Three electrons in a lattice of four wells, in one dimension

Three electrons (ħ = m = 1) move in the continuum between hard walls at x = ±4, in the potential v(x) = 2 cos(πx). They have the softened Coulomb repulsion w(r) = 1/√(r² + 0.25). E is the lowest doublet, and E′ the lowest quartet.

Bounds, including those on w, one-electron levels and Onsager's cost, are rounded outwards (lower ones down, upper ones up). Gaps come from the printed numbers.

The lowest one-electron levels are:
orbital | free wavenumber | energy to first order in v | certified at least
1 | (1/8)π | 0.077 + 0 | −0.324
2 | (1/4)π | 0.308 + 0 | −0.167
3 | (3/8)π | 0.694 + 0 | 0.035
4 | (1/2)π | 1.234 − 1.000 | 0.142
Dropping w gives E ≥ −2 × 0.324 − 0.167 = −0.815, and w ≥ w(8) ≥ 0.124 for each of three pairs raises that to −0.443.

Onsager: w is positive definite, so the three electrons with countercharges 0.6, 1 and 0.6 at −3, 0 and 3 have energy ≥ 0, self-terms included. In place of their repulsion, v gains 0.6w(|x + 3|) + w(|x|) + 0.6w(|x − 3|), at a cost of ½(3 + 0.6² + 1² + 0.6²)w(0) + 1.2w(3) + 0.36w(6) ≤ 5.175. The new levels give E ≥ 2 × 1.103 + 1.210 − 5.175 = −1.759, worse than dropping w.

A preliminary trial state gives E ≤ 0.55. Bazley's inequality w ≥ P[P(w + c)⁻¹P]⁻¹P − c holds for any projection P and shift c > 0. If P keeps the orbital products with energy under the cutoff 0.55 + 3c, all others stay at or above 0.55, and a finite matrix gives the bound. Projected singly, the pairs in the orbitals (1,1,2), even or odd under exchange, would trade means for harmonic means:
pair | number | ⟨w⟩ | 1/⟨1/(w + 0.7)⟩ − 0.7
(1,1) even | 1 | 0.860 | 0.690
(1,2) odd | 1.5 | 0.694 − 0.315 ≈ 0.379 | 0.354
(1,2) even | 0.5 | 0.694 + 0.315 ≈ 1.009 | 0.826
First order is about −0.815 + 0.860 + 1.5 × 0.379 + 0.5 × 1.009 ≈ 1.118. The cutoff 2.65 keeps 38 doublets and gives 0.533. The best trial state's main configurations in the first eight orbitals have these uncertified weights.
orbitals | energy | in that matrix's lowest state | in the best trial state
(1,1,2) | −2 × 0.324 − 0.167 = −0.815 | 0.4003 | 0.3970
(1,2,3) | −0.324 − 0.167 + 0.035 = −0.456 | 0.2729 | 0.2747
(1,1,4) | −2 × 0.324 + 0.142 = −0.506 | 0.1303 | 0.1291
(1,3,4) | −0.324 + 0.035 + 0.142 = −0.147 | 0.1150 | 0.1161
(2,3,3) | −0.167 + 2 × 0.035 = −0.097 | 0.0440 | 0.0446
(3,3,4) | 2 × 0.035 + 0.142 = 0.212 | 0.0217 | 0.0219
(2,4,4) | −0.167 + 2 × 0.142 = 0.117 | 0.0098 | 0.0098
all others | – | 0.0060 | 0.0068

Rayleigh–Ritz gives upper bounds, and gaps are relative to w's effect, 1.36.
c | cutoff | states | lower | upper | gap | time
0.7 | 2.65 | 38 | 0.533 | 0.545 | 0.88% | 30 ms
2 | 6.55 | 123 | 0.54083 | 0.54159 | 0.056% | 40 ms
5 | 15.55 | 436 | 0.541320 | 0.541378 | 0.0043% | 0.10 s
10 | 30.55 | 1230 | 0.5413581 | 0.5413637 | 0.00041% | 0.84 s
At the fixed cutoff 15.55, c = 0.25 gives 0.541119, c = 2.5 gives 0.541282, c = 5 gives 0.541320 and c = 5.5 gives only the omitted states' 15.55 − 3 × 5.5 = −0.95. Altogether 0.5413581 ≤ E ≤ 0.5413637.

The same method encloses the other state.
state | bound without w | main orbitals and weight | lower | upper | minus E
lowest quartet | −0.456 | (1,2,3), 83% | 0.5954155 | 0.5954179 | [0.0540518, 0.0540598]

Other repulsions give:
w | E | E′ − E
0.1/√(r² + 0.25) | [−0.62880, −0.62879] | [0.28687, 0.28689]
0.25/√(r² + 0.25) | [−0.38215, −0.38212] | [0.20551, 0.20555]
0.5/√(r² + 0.25) | [−0.03353, −0.03349] | [0.12252, 0.12258]
1.5/√(r² + 0.25) | [1.05365, 1.05369] | [0.02985, 0.02990]